Ground-state bootstrap of an anharmonic well in a magnetic field

A spinless particle of unit mass and charge moves in ℝ², with ħ = 1, in a uniform field B = 3 across the plane. H = ½(p − A)² + V, with A = ½B(−y, x) and
  V = 0.5(x² − 1)² + 3y² + 0.25x²y².
Bound the ground energy E₀ on both sides.

Bounds, including those on trial energies, are rounded outwards (lower ones down, upper ones up). Widths, growth factors and percentages come from the printed numbers, and keep two significant digits.

Expanded,
  H = 0.5p_x² + 0.5p_y² − 1.5xp_y + 1.5yp_x + 0.5x⁴ + 0.25x²y² + 0.125x² + 4.125y² + 0.5.
Means are averaged over the symmetries (x, y) → (−x, −y); y → −y with complex conjugation. The equations of motion are
  i[H, x] = p_x + 1.5y
  i[H, y] = p_y − 1.5x
  i[H, p_x] = 1.5p_y − 2x³ − 0.5xy² − 0.25x
  i[H, p_y] = −1.5p_x − 0.5x²y − 8.25y
and stationarity gives
  O = xy: ⟨xp_y⟩ + ⟨yp_x⟩ − 1.5⟨x²⟩ + 1.5⟨y²⟩ = 0
  O = xp_x: ⟨p_x²⟩ + 1.5⟨xp_y⟩ + 1.5⟨yp_x⟩ − 2⟨x⁴⟩ − 0.5⟨x²y²⟩ − 0.25⟨x²⟩ = 0
  O = yp_y: ⟨p_y²⟩ − 1.5⟨xp_y⟩ − 1.5⟨yp_x⟩ − 0.5⟨x²y²⟩ − 8.25⟨y²⟩ = 0
No operator lowers the ground energy, so ⟨O†[H, O]⟩ ≥ 0:
  O = x − iy: −⟨xp_y⟩ + ⟨yp_x⟩ + 1.5⟨x²⟩ + 1.5⟨y²⟩ + 1 ≥ 0
  O = p_x + ip_y: −1.5⟨p_x²⟩ − 1.5⟨p_y²⟩ + 2⟨x³p_y⟩ − 0.5⟨x²yp_x⟩ + 0.5⟨xy²p_y⟩ + 0.25⟨xp_y⟩ − 8.25⟨yp_x⟩ + 3.25⟨x²⟩ + 0.25⟨y²⟩ + 4.25 ≥ 0
  O = p_x − ip_y: 1.5⟨p_x²⟩ + 1.5⟨p_y²⟩ − 2⟨x³p_y⟩ + 0.5⟨x²yp_x⟩ − 0.5⟨xy²p_y⟩ − 0.25⟨xp_y⟩ + 8.25⟨yp_x⟩ + 3.25⟨x²⟩ + 0.25⟨y²⟩ + 4.25 ≥ 0
  O = p_x − ix: −⟨p_x²⟩ + 1.5⟨xp_y⟩ − 1.5⟨yp_x⟩ − 2⟨x⁴⟩ − 0.5⟨x²y²⟩ + 2.75⟨x²⟩ + 0.25⟨y²⟩ + 0.625 ≥ 0
  O = p_y − iy: −⟨p_y²⟩ + 1.5⟨xp_y⟩ − 1.5⟨yp_x⟩ − 0.5⟨x²y²⟩ + 0.25⟨x²⟩ − 8.25⟨y²⟩ + 4.625 ≥ 0
Products of x and p are Weyl-ordered.

The lowest Landau level and V ≥ 0 give E₀ ≥ 1.5. With mixed moments, H equals 1.95 + 0.25x²y² + Σ v†Gv, where the positive pivots of G's Gaussian elimination show that it is a sum of squares:
  v = (x², 1), G = [0.5, −0.5275; −0.5275, 0.589], pivots ≈ 0.50, 0.032
    v†Gv = 0.5x⁴ − 1.055x² + 0.589
  v = (p_y, ip_x, iy, x), G = [0.5, −0.367, −1.38, −0.75; −0.367, 0.5, 0.75, 0.659; −1.38, 0.75, 4.125, 1.94; −0.75, 0.659, 1.94, 1.18], pivots ≈ 0.50, 0.23, 0.016, 0.0015
    v†Gv = 0.5p_x² + 0.5p_y² − 1.5xp_y + 1.5yp_x + 1.18x² + 4.125y² − 2.039
So E₀ ≥ 1.95.

By themselves, squares O†O with O above weight 2 add nothing, since their leading terms can't cancel. They count in the rows that impose both ⟨O†O⟩ ≥ 0 and ⟨O†[H, O]⟩ ≥ 0. The weights are 1 for x and y and 2 for each momentum. The table has the least and greatest ⟨H⟩ that the constraints allow, for all O up to a weight, from exactly checked semidefinite duals. The width between them is relative to E₀ − min V ≈ 2.40.

constraints | free moments | lower | upper | width | seconds
squares only | 9 | 1.98 | none | — | 0.06
both, weight 2 | 7 | 1.98 | 2.53 | 0.23 | 0.09
both, weight 3 | 15 | 2.383 | 2.481 | 0.041 | 0.2
both, weight 4 | 24 | 2.397197 | 2.397306 | 4.5×10⁻⁵ | 0.4
both, weight 5 | 39 | 2.39721385 | 2.39721394 | 3.8×10⁻⁸ | 1

A trial state with 46 oscillator states a mode gives E₀ ≤ 2.39721387. With constraints left out at weight 4, each bound's distance from the opposite end of the best interval, [2.39721385, 2.39721387], grows by the factor in brackets:

restriction | lower | upper
momenta appear in no product | 2.374 (×1400) | 2.51 (×1200)
no product of two momenta | 2.39669 (×31) | 2.423 (×280)
no O above weight 2 mixes variables | 2.3912 (×360) | 2.453 (×610)
⟨O†[H, O]⟩ ≥ 0 only to weight 3, stationarity kept | 2.383 (×840) | 2.481 (×910)
⟨O†O⟩ only to weight 3 | 2.3961 (×66) | 2.434 (×400)

With ⟨H⟩ at most the trial state's energy, the constraints bound other means, beside uncertified values.

mean of | certified at weight 4 | an optimum with squares only
L = xp_y − yp_x | [0.34776, 0.34812] | 1.05
x² + y² | [0.68168, 0.68190] | 1.19
x² − y² | [0.38875, 0.38897] | 0.91
(x² + y²)² | [0.90420, 0.90456] | not fixed

The trial states (x + iy)ᵐ exp(−(x² + y²)/4v) have energies
  m = 0: 0.25/v + 0.5 + 4.25v + 1.75v² ≤ 2.657 at v = 0.22
  m = 1: 0.5/v − 1 + 8.5v + 5.25v² ≤ 3.397 at v = 0.22
At B = 0, weight 4 and a trial state put the ground energy in [1.823254, 1.823286], so the diamagnetic shift is in [0.5739278, 0.5739599]. Keeping the zero-field state adds B²⟨x² + y²⟩/8 ≈ 0.882, which is 54% above the shift's upper bound. In other fields, at weight 4:

B | E₀ | ⟨xp_y − yp_x⟩
1.5 | [1.981844, 1.981909] | [0.1544, 0.1548]
4.5 | [2.9612, 2.9624] | [0.6154, 0.6217]
6 | [3.5992, 3.6082] | [0.989, 1.077]